Weighted cluster bounds for the Hubbard model on a chain with pentagons, hexagons and five sites per cell at n = 9/10

Spin-½ electrons move on an infinite one-dimensional lattice with sites A, B, C, D and E in each cell. Each cell's bonds, with the far end's cell offset in brackets, are of four types:
  α: A–E
  β: B–C, B–C(1)
  γ: C–E, A–C(1)
  δ: D–E, D–A(1)
Coordination numbers are 3 for A and E, 2 for B and D, and 4 for C.

  H = −Σ_bonds t T_ij + Σ_sites U d_i,

with T_ij = Σ_σ (c†_iσ c_jσ + h.c.), n_i = n_i↑ + n_i↓ and d_i = n_i↑ n_i↓. Here t = 1 and U = 10. There are n = 9/10 electrons per site, or 9/2 per cell, and e is the ground-state energy per site. How well do clusters of 2 to 7 sites, and stars, bound e from below?

Bounds are rounded outwards (lower ones down, upper ones up), and levels are rounded down unless marked “about”. Unless stated otherwise, gaps and percentages come from the printed numbers.

Single bonds. Sharing each site's terms equally among its bonds writes H − μ Σ n_i, with μ = 0.4, as a sum of two-site operators h.
  α, 1 per cell (1 = A, 2 = E): h = −T_12 + (10/3)(d_1 + d_2) − (2/15)(n_1 + n_2). With N = 0 to 4 electrons the lowest levels are 0, −17/15, 1.4 − (1/3)√61 ≥ −1.2035, 29/15 and 92/15.
  β, 2 per cell (1 = B, 2 = C): h = −T_12 + 5 d_1 + 2.5 d_2 − 0.2 n_1 − 0.1 n_2. The levels are 0, −0.15 − 0.05√401 ≥ −1.1513, −1.2134, 3.3 − 0.2√61 ≥ 1.7379 and 6.9.
  γ, 2 per cell (1 = C, 2 = E): h = −T_12 + 2.5 d_1 + (10/3) d_2 − 0.1 n_1 − (2/15) n_2. The levels are 0, −1.1169, −1.2580, 77/30 − 0.2√29 ≥ 1.4896 and 161/30.
  δ, 2 per cell (1 = D, 2 = E): h = −T_12 + 5 d_1 + (10/3) d_2 − 0.2 n_1 − (2/15) n_2. The levels are 0, −1/6 − (1/30)√901 ≥ −1.1673, −1.1547, 11/3 − 0.2√41 ≥ 2.3860 and 23/3.
A cell has ⟨Σ n_i⟩ = 4.5, so e ≥ [−1.2035 + 2 × (−1.2134) + 2 × (−1.258) + 2 × (−1.1673) + 0.4 × 4.5]/5 ≥ −1.3362.

Stars. Give each site its own terms, with μ = 2.5, and half of each of its bonds. Its neighbours then enter through a single orbital 2, with hopping ½√(Σt²).
  A and E: Σt² = 3 × 1², so h = −√0.75 T_12 + 10 d_1 − 2.5 n_1, with lowest level −3.1588 at N = 2.
  B: Σt² = 2 × 1², so h = −√0.5 T_12 + 10 d_1 − 2.5 n_1, with lowest level −2.9631 at N = 2.
  C: Σt² = 4 × 1², so h = −T_12 + 10 d_1 − 2.5 n_1, with lowest level −3.3389 at N = 2.
  D: Σt² = 2 × 1², so h = −√0.5 T_12 + 10 d_1 − 2.5 n_1, with lowest level −2.9631 at N = 2.
So e ≥ [2 × (−3.1588) − 2.9631 − 3.3389 − 2.9631 + 2.5 × 4.5]/5 ≥ −0.8666.

Upper bounds come from trial states. Uncorrelated sites, filled at random so as to minimize just the on-site terms, have energy 0. A Hartree–Fock state in a doubled cell (local spins up to 0.48, a net spin of 0.07 per site, densities that differ by up to 0.49 on equivalent sites) gives e ≤ −0.3948. Matrix-product states of bond dimension 16, 40 and 100 give e ≤ −0.4796, −0.5249 and −0.5366. A gap is the distance from a lower bound to −0.5366, relative to the energy 0.5366 gained over the uncorrelated sites.

Anderson's clusters. Averaging a ground state over the lattice's symmetries keeps its energy and gives equivalent terms equal means. The equivalent sites are A ~ E. So if a cluster operator h has the same total coefficient, for each type of term, as one cell of H − μ Σ n_i, then 5e − 4.5μ = ⟨h⟩, which is at least the lowest level λ of h over all sectors of particle number and Sᶻ. Each bound has its own best μ, and a cluster's means refer to a mixture of the lowest states of h with the right density. Several clusters (I, II, …) may share h, and then their λ add. In equal sharing, each of them counts once for every symmetric copy that it has per cell. The table gives the lower bound on e when each total is shared equally, and when the shares are optimized. Sites are named by position, so B1 is site B of cell 1.
row | sites | shape | bonds | largest sector | equal weights | optimized | gap | seconds
(a) | A0 B0 C1; A0 D0 E0 | path; path | 1β 1γ; 1α 1δ | 9 | −0.9980 | −0.9526 | 78% | 0.1
(b) | A0 B0 C0 E0; A0 D0 E0 C1 | path; path | 1α 1β 1γ; 1α 1γ 1δ | 36 | −1.1006 | −0.9407 | 75% | 0.1
(c) | A0 C0 D0 E0; B0 C0 B1 C1 | star; path | 1α 1γ 1δ; 3β | 36 | −0.9223 | −0.7897 | 47% | 0.1
(d) | A0 B0 D0 E0 C1 | path | 1α 1β 1γ 1δ | 100 | −0.9171 | −0.9081 | 69% | <0.1
(e) | A0 B0 C0 D0 E0 | tree | 1α 1β 1γ 1δ | 100 | −0.8647 | −0.8047 | 50% | <0.1
(f) | A0 B0 C0 D0 E0 C1 | 5-ring, one dangling site | 1α 2β 2γ 1δ | 400 | −0.7627 | −0.7118 | 33% | 0.3
(g) | D0 A1 B1 C1 D1 E1 C2 | 5-ring, two dangling sites | 1α 2β 2γ 2δ | 1225 | −0.6908 | −0.6908 | 29% | 0.3
With equal weights (b) loses to some smaller cluster.

Number the sites as listed, from 1. Row (a) has bonds β 23, γ 13 in I and α 13, δ 23 in II. Its optimized weights, at μ = 1.7, round to
  h on I = −2 T_23 − 2 T_13 + 7.46 d_1 + 10 d_2 + 10 d_3 − 1.5 n_1 − 1.7 n_2 − 1.7 n_3.
  h on II = −T_13 − 2 T_23 + 2.61 d_1 + 9.93 d_3 + 10 d_2 − 0.57 n_1 − 1.33 n_3 − 1.7 n_2.
With 0, 1, 2, … electrons the lowest levels are about 0.00, −4.48, −7.135, −7.135, −1.65, 6.90, 17.66 on I; 0.00, −3.68, −5.279, −5.277, −3.12, 4.82, 15.34 on II. The proved minima give e ≥ [−7.1349 − 5.2795 + 1.7 × 4.5]/5 ≥ −0.9529. A separate certificate, not shown, has less rounded coefficients, and its own minima over all particle numbers give −0.9526.

Row (b) has bonds α 14, β 23, γ 34 in I and α 13, γ 14, δ 23 in II. Its optimized weights, at μ = 1.62, round to
  h on I = −0.13 T_14 − 2 T_23 − 1.74 T_34 + 0.4 d_1 + 6.66 d_4 + 10 d_2 + 9.29 d_3 − 0.07 n_1 − 1.47 n_4 − 1.62 n_2 − 1.54 n_3.
  h on II = −0.87 T_13 − 0.26 T_14 − 2 T_23 + 3.13 d_1 + 9.81 d_3 + 0.71 d_4 + 10 d_2 − 0.77 n_1 − 0.93 n_3 − 0.08 n_4 − 1.62 n_2.
The levels are about 0.00, −4.20, −6.70, −6.830, −6.825, −6.45, −1.55, 6.59, 16.95 on I; 0.00, −3.43, −4.93, −5.167, −5.166, −4.41, −1.95, 6.15, 16.85 on II. The proved minima give e ≥ [−6.8303 − 5.1667 + 1.62 × 4.5]/5 = −0.9414. A separate certificate with less rounded coefficients gives −0.9407.

Row (c) has bonds α 14, γ 24, δ 34 in I and β 12 14 34 in II. Its optimized weights, at μ = 1.77, round to
  h on I = −T_14 − 2 T_24 − 2 T_34 + 1.99 d_1 + 18.01 d_4 + 5.23 d_2 + 10 d_3 − 0.34 n_1 − 3.2 n_4 − 0.9 n_2 − 1.77 n_3.
  h on II = −0.57 T_12 − 0.93 T_14 − 0.5 T_34 + 7.54 d_1 + 2.46 d_3 + 1.26 d_2 + 3.51 d_4 − 1.45 n_1 − 0.32 n_3 − 0.21 n_2 − 0.66 n_4.
The levels are about 0.00, −5.39, −7.92, −8.328, −8.335, −6.59, −1.92, 7.05, 22.81 on I; 0.00, −2.22, −3.30, −3.582, −3.581, −2.39, −0.32, 3.09, 9.49 on II. The proved minima give e ≥ [−8.3349 − 3.5819 + 1.77 × 4.5]/5 ≥ −0.7904. A separate certificate with less rounded coefficients gives −0.7897.

Row (f) has bonds α 15, β 23 26, γ 16 35, δ 45. In its certificate, at μ = 2.09, h is the sum over rows of the coefficient times the average of the operators.
operators | equal share | mean at equal shares (uncertified) | optimized coefficient, rounded
T_ij on β bonds, total −2:
  T_23 | 1/2 | 0.86 | −1.09
  T_26 | 1/2 | 0.77 | −0.91
T_ij on γ bonds, total −2:
  T_16 | 1/2 | 0.81 | −0.34
  T_35 | 1/2 | 0.53 | −1.66
d_i on A and E, total 20:
  d_1 | 1/2 | 0.02 | 2.56
  d_5 | 1/2 | 0.06 | 17.44
d_i on C, total 10:
  d_3 | 1/2 | 0.04 | 6.74
  d_6 | 1/2 | 0.05 | 3.26
n_i on A and E, total −4.18:
  n_1 | 1/2 | 0.91 | −0.68
  n_5 | 1/2 | 0.92 | −3.5
n_i on C, total −2.09:
  n_3 | 1/2 | 0.83 | −1.35
  n_6 | 1/2 | 0.89 | −0.74
The terms that leave no choice add −T_15 − 2 T_45 + 10 d_2 + 10 d_4 − 2.09 n_2 − 2.09 n_4.
The levels are about 0.00, −5.57, −8.97, −11.19, −12.34, −12.965, −12.962, −11.12, −8.34, −2.83, 5.36, 14.21, 29.10. The proved minimum gives e ≥ [−12.9646 + 2.09 × 4.5]/5 ≥ −0.7120. A separate certificate with less rounded coefficients gives −0.7118. Equal weights let ⟨T_16⟩ exceed ⟨T_35⟩ by 0.28, and the optimum brings both to about 0.63.

Reweighting (f) gains 0.0509, or 23% of its gap at equal weights. By the unrounded bounds of separate runs, reweighting only d_i gives 29% of that gain, only T_ij gives 10% and only n_i gives 2%. Reweighting all but d_i gives 14%, all but T_ij gives 33% and all but n_i gives 50%.

The gap 0.1752 of (f) splits among the terms of H by the difference of their uncertified means:
term | coefficient per site | mean in the bound | in the best trial state | part of the gap
T_ij on α bonds | −0.2 | 0.444 | 0.570 | −0.025
T_ij on β bonds | −0.4 | 0.828 | 0.549 | 0.112
T_ij on γ bonds | −0.4 | 0.628 | 0.522 | 0.042
T_ij on δ bonds | −0.4 | 0.977 | 0.627 | 0.140
d_i on A and E | 4 | 0.033 | 0.028 | −0.020
d_i on B | 2 | 0.029 | 0.017 | −0.024
d_i on C | 2 | 0.043 | 0.032 | −0.022
d_i on D | 2 | 0.036 | 0.022 | −0.028

Result: −0.6908 ≤ e ≤ −0.5366, a gap of 29%. The lower bound comes from row (g), by a separate certificate that is not shown. The best mean-field energy found, −0.3948, is too high by 0.1418 to 0.2960.